Delsarte–Yudin and Cohn–Woo three-point bounds for 60 particles on the sphere S⁷ with the Coulomb repulsion 1/r

N = 60 classical particles lie on the unit sphere in ℝ⁸, and r is the chord between two. The energy E sums 1/r over all 1770 pairs, and E₀ is its minimum.

Bounds are rounded outwards (lower ones down, upper ones up). The percentages that pairs and triples leave or close come from the printed bounds.

With t = x·y = 1 − r²/2, a pair has f(t) = 1/(2 − 2t)^(1/2). The zonal polynomials of S⁷ are P₁ = t, P₂ = (8t² − 1)/7, P₃ = (10t³ − 3t)/7, P₄ = (40t⁴ − 20t² + 1)/21, P₅ = (56t⁵ − 40t³ + 5t)/21, … By the addition theorem, each structure factor S_k = 1 + (1/30) Σ_pairs P_k(t) is a sum of squares. For h = Σ c_k P_k,
E = 1800 c₀ − 30 h(1) + Σ_pairs (f − h) + 30 Σ_(k≥1) c_k S_k,
so E₀ ≥ 1800 c₀ − 30 h(1) if h ≤ f and c₁, c₂, … ≥ 0.

Where should h touch f? The uniform moments are ⟨t^j⟩ = 0, 1/8, 0, 3/80, 0, … If S₁ to S_m vanished, a particle's 59 partners would have Σ t^j = 60⟨t^j⟩ − 1 = −1, 13/2, −1, 5/4, −1, … up to j = m. Rule m, the Gauss or Radau quadrature for these sums, puts w partners at each root t of a polynomial. As f's derivatives are nonnegative, its Hermite interpolant there is an h ≤ f. Each has c_k ≥ 0, and proves E₀ ≥ 30 Σ w f. The last column is the rule's own 1 + Σ w P_(m+1)(t), which no real configuration can make negative. All entries are calculated from the unrounded t and w.
m | polynomial | t (w) | f(t) | lower bound | S_(m+1)
1 | 59t + 1 | −0.017 (59) | 0.7012 | 1241.1 | −7.4
2 | (t + 1)(116t − 11) | −1 (6.02), 0.095 (52.98) | 0.5000, 0.7432 | 1271.5 | −7.1
3 | 102t² + 14t − 11 | −0.404 (24.96), 0.267 (34.04) | 0.5967, 0.8258 | 1290.20 | −0.78
4 | (t + 1)(110t² + 6t − 11) | −1 (0.65), −0.345 (27.23), 0.290 (31.13) | 0.5000, 0.6098, 0.8393 | 1291.467 | 0.76
At m = 5, 40t³ + 70t² + 2t − 7 has a root outside (−1, 1). Rule 4 has S₆ = 3.0, S₇ = 0.060, S₈ = 0.92, S₉ = 0.50, S₁₀ = 1.9, and nothing negative up to k = 18, so by duality those degrees add nothing.

For an explicit h of degree 4, round the nodes to −1, −0.3, −0.3, 0.3, 0.3 (doubled where h is tangent). Calculated unrounded and shown to 6 decimals, f's divided differences are
order 0: 0.5, 0.620174, 0.620174, 0.845154, 0.845154
order 1: 0.171677, 0.238528, 0.374968, 0.603682
order 2: 0.095502, 0.227399, 0.38119
order 3: 0.101459, 0.256319
order 4: 0.119123
h = 0.5 + 0.171677(t + 1) + 0.095502(t + 1)(t + 0.3) + 0.101459(t + 1)(t + 0.3)² + 0.119123(t + 1)(t + 0.3)²(t − 0.3)
= 0.706242 + 0.351899t + 0.282852t² + 0.256319t³ + 0.119123t⁴
= 0.746066 + 0.428795 P₁ + 0.299612 P₂ + 0.179423 P₃ + 0.06254 P₄.
Here f − h = (t + 1)(t + 0.3)²(t − 0.3)² f⁽⁵⁾(ξ)/120 ≥ 0, h(1) = 1.71644 and E₀ ≥ 1291.42.

Could real particles follow rule 4? Call its shells A, B, C. The polynomials ℓ_a = Σ ℓ_ak P_k that are 1 on shell a and 0 on the others are 0.0296 + 0.0645 P₁ + 1.0349 P₂, 0.3969 − 1.7064 P₁ − 2.1034 P₂, 0.5735 + 1.6419 P₁ + 1.0684 P₂. Sums of their products would be uniform averages, so a pair in shell c, at t, would carry 60 Σ ℓ_ak ℓ_bk P_k(t)/n_k − ℓ_a(1)δ_bc − ℓ_b(1)δ_ac triangles with the other sides a and b, where n_k = 1, 8, 35 counts harmonics. The table uses the unrounded t and ℓ, and takes each triangle on one of its sides.
ab on c | Gram determinant | count
AA on A | −4 | −0.401
AB on A | −1.808 | 1.211
AC on A | −0.504 | −1.165
BB on A | −0.475 | −4.801
BC on A | −0.003 | 30.819
CC on A | −0.337 | 1.472
BB on B | 0.562 | 8.698
BC on B | 0.747 | 17.645
CC on B | 0.655 | 12.751
CC on C | 0.796 | 18.94
The count is negative for AA on A, AC on A and BB on A. The count is positive, although a negative determinant forbids the triangle, for AB on A, BC on A and CC on A.

For three distinct particles x, y, z let u = x·y, v = x·z, p = y·z − uv and q = (1 − u²)(1 − v²). The zonal polynomials of the azimuths about x become Q₀ = 1, Q₁ = p, Q₂ = (7p² − q)/6, Q₃ = (3p³ − pq)/2, Q₄ = (33p⁴ − 18p²q + q²)/16, Q₅ = (143p⁵ − 110p³q + 15pq²)/48, … Averaged over triples, M_k[i, j] = 58⟨u^i v^j Q_k⟩ + ⟨u^(i+j) (1 − u²)^k⟩ is positive semidefinite, by the same addition theorem, and the Gram determinant requires q ≥ p². A semidefinite program adds this up to total degree D, and interval arithmetic verifies its bound.
D | moments | nearest shells t (w) with w > 0.06, uncertified | lower bound | seconds
8 | 40 | −1 (0.6), −0.84 (0.2), −0.34 (27.2), 0.29 (31.1) | 1291.547 | 0.4
10 | 66 | −1 (0.4), −0.85 (0.6), −0.35 (24.8), −0.19 (2.8), 0.29 (30.5) | 1291.644 | 0.8
12 | 101 | …, −0.84 (0.2), −0.57 (2.9), −0.31 (24.9), 0.12 (1.4), 0.3 (29.2) | 1291.703 | 2.7
14 | 146 | …, −0.59 (2.2), −0.33 (23.9), −0.14 (1.8), 0.15 (2.7), 0.3 (27.9) | 1291.741 | 4.9
16 | 203 | …, −0.43 (2.9), −0.3 (22.7), 0.11 (1), 0.24 (6.7), 0.31 (23.1) | 1291.748 | 15

The best of 1000 numerical descents has, numerically, 5 kinds of site (16 + 16 + 12 + 8 + 8), with t from −1 to 0.404. Its verified energy gives 1291.748 ≤ E₀ ≤ 1292.178. Random positions average 1332.02, so the correlation energy (the amount that the upper bound saves) is 39.84. Pairs alone leave 1.8% of the correlation energy. Triples close 11.3% of that at D = 8, 24.9% at D = 10, 33.2% at D = 12, 38.5% at D = 14 and 39.5% at D = 16, leaving 1.1%.

At D = 10 the gain over pairs (uncertified) falls to 85% without M₀, 17% without M₁, 41% without M₂ and 32% without M₃. It stays above 95% without any one of q ≥ p², M₄ and M₅. At D = 16, S₁ to S₆ are 0, 0.00037, 0, 0.052, 0.89, 2.6 in the relaxed optimum (where 0 means under 10⁻⁴) and 0, 0.0027, 0.0066, 0.16, 0.87, 2.4 in the trial. On the trial, the certificate's slack comes from M₃ (32%), penalized triangles (31%), M₂ (22%), M₁ (7%), M₄ (7%) and smaller terms (1%). No pair's slack can exceed the gap, so interval bounds on it show that a ground state has every r ≥ 0.27.